Diffusion coefficient of an exclusion process with neighbour-dependent hopping

Each site of an infinite chain is empty (0) or holds a particle (1). Strings of adjacent sites change at these rates:
0100 ⇌ 0010: 2 both ways
0101 ⇌ 0011: 1 both ways
1100 ⇌ 1010: 1 both ways
1101 ⇌ 1011: 1 both ways
In equilibrium the sites are independent, and 0, 1 have probabilities 3/4, 1/4. Particles are conserved, so there is no gap: if nothing else is conserved, hydrodynamics predicts that a wave of small wave number k relaxes at the rate Dk². Bound the Green–Kubo coefficient D.

Bounds are rounded outwards (lower ones down, upper ones up). Percentages come from the printed bounds, and the one after “at least” is rounded down.

The density is 1/4, and the particle number's variance per site is χ = 3/16. By the Varadhan–Spohn formula, Dχ is the infimum of ΣPc(d + δG)². The sum is over the forward moves, of probability P, rate c and particle displacement d, and δG is the change in any weighted count G of local patterns. G = 0 gives Dχ ≤ (27/256)(2) + (9/256) + (9/256) + (3/256) = 75/256, so D ≤ 25/16.

Upper bounds. Let N count a pattern, with * for any site. Scaling one count optimally removes b²/A, where b = ΣPc·d·δG and A = ΣPc·δG². For G = N(1*11) − N(11*1), the flux Pc, in units of 1/65536, splits by (d, δG) as (1, −1): 1890, (1, 0): 14853, (1, 1): 2160, (1, 2): 297. The distinct gains from a pattern of up to 4 sites that contains no 0, alone or less its mirror image:
G | b | A | D ≤
N(1*11) | 27/4096 | 153/4096 | 1.557
N(1*11) − N(11*1) | 27/2048 | 0.07993 | 1.551

Lower bounds. Take other reversible rates a, of either sign, on the same moves, such that forward minus backward rates in a window equal h(window less its last site) − h(window less its first). Then ΣPa·δG = 0 for every G, and Cauchy–Schwarz gives Dχ ≥ (ΣPad)²/Σ(Pa²/c).
With each rule padded to 4 sites, take a = 5 for 0100→0010, 3 for 0101→0011, 3 for 1100→1010, 1 for 1101→1011. Then h = 5[*1*] − 2[*11] + 2[1*1] − 2[11*], where brackets test a pattern. So Dχ ≥ (3/4)²/(1005/512), and D ≥ 512/335.
With each rule padded to 6 sites, take a = 11 for 001000→000100, 10 for 001001→000101, 10 for 101000→100100, 9 for 101001→100101, 6 for 001010→000110, 7 for 001011→000111, 5 for 101010→100110, 6 for 101011→100111, 6 for 011000→010100, 5 for 011001→010101, 7 for 111000→110100, 6 for 111001→110101, 3 for 011010→010110, 4 for 011011→010111, 4 for 111010→110110, 5 for 111011→110111. Then h = 11[**1**] − [**1*1] − 5[**11*] + 2[**111] + [*1**1] + 4[*1*1*] − 2[*1*11] − 5[*11**] + 2[*111*] + [1**1*] − [1*1**] − 2[11*1*] + 2[111**]. So Dχ ≥ (201/128)²/(34977/4096), and D ≥ 1.540.

Optimizing over all patterns, or all such rates, within a window:
sites | independent choices of a | D ≥ | D ≤ | seconds
2 | – | – | 1.563 | <0.01
3 | – | – | 1.563 | <0.01
4 | 2 | 1.529 | 1.5510 | <0.01
5 | – | – | 1.54969 | 0.1
6 | 4 | 1.5410 | 1.54943 | 0.02
7 | – | – | 1.54937 | 0.1
8 | 10 | 1.5481 | 1.54935 | 0.7
10 | 32 | 1.54901 | – | 1

So 1.54901 ≤ D ≤ 1.54935, a width of 0.022% of the upper bound. The uncorrelated estimate G = 0 is too high by at least 0.84%. With the same rates at other densities (a on 8 sites, G on 7):
density | bound from G = 0 | D ≥ | D ≤
1/28 | 1.930 | 1.929 | 1.930
1/10 | 1.810 | 1.806 | 1.807
1/2 | 1.250 | 1.226 | 1.228
3/4 | 1.063 | 1.050 | 1.051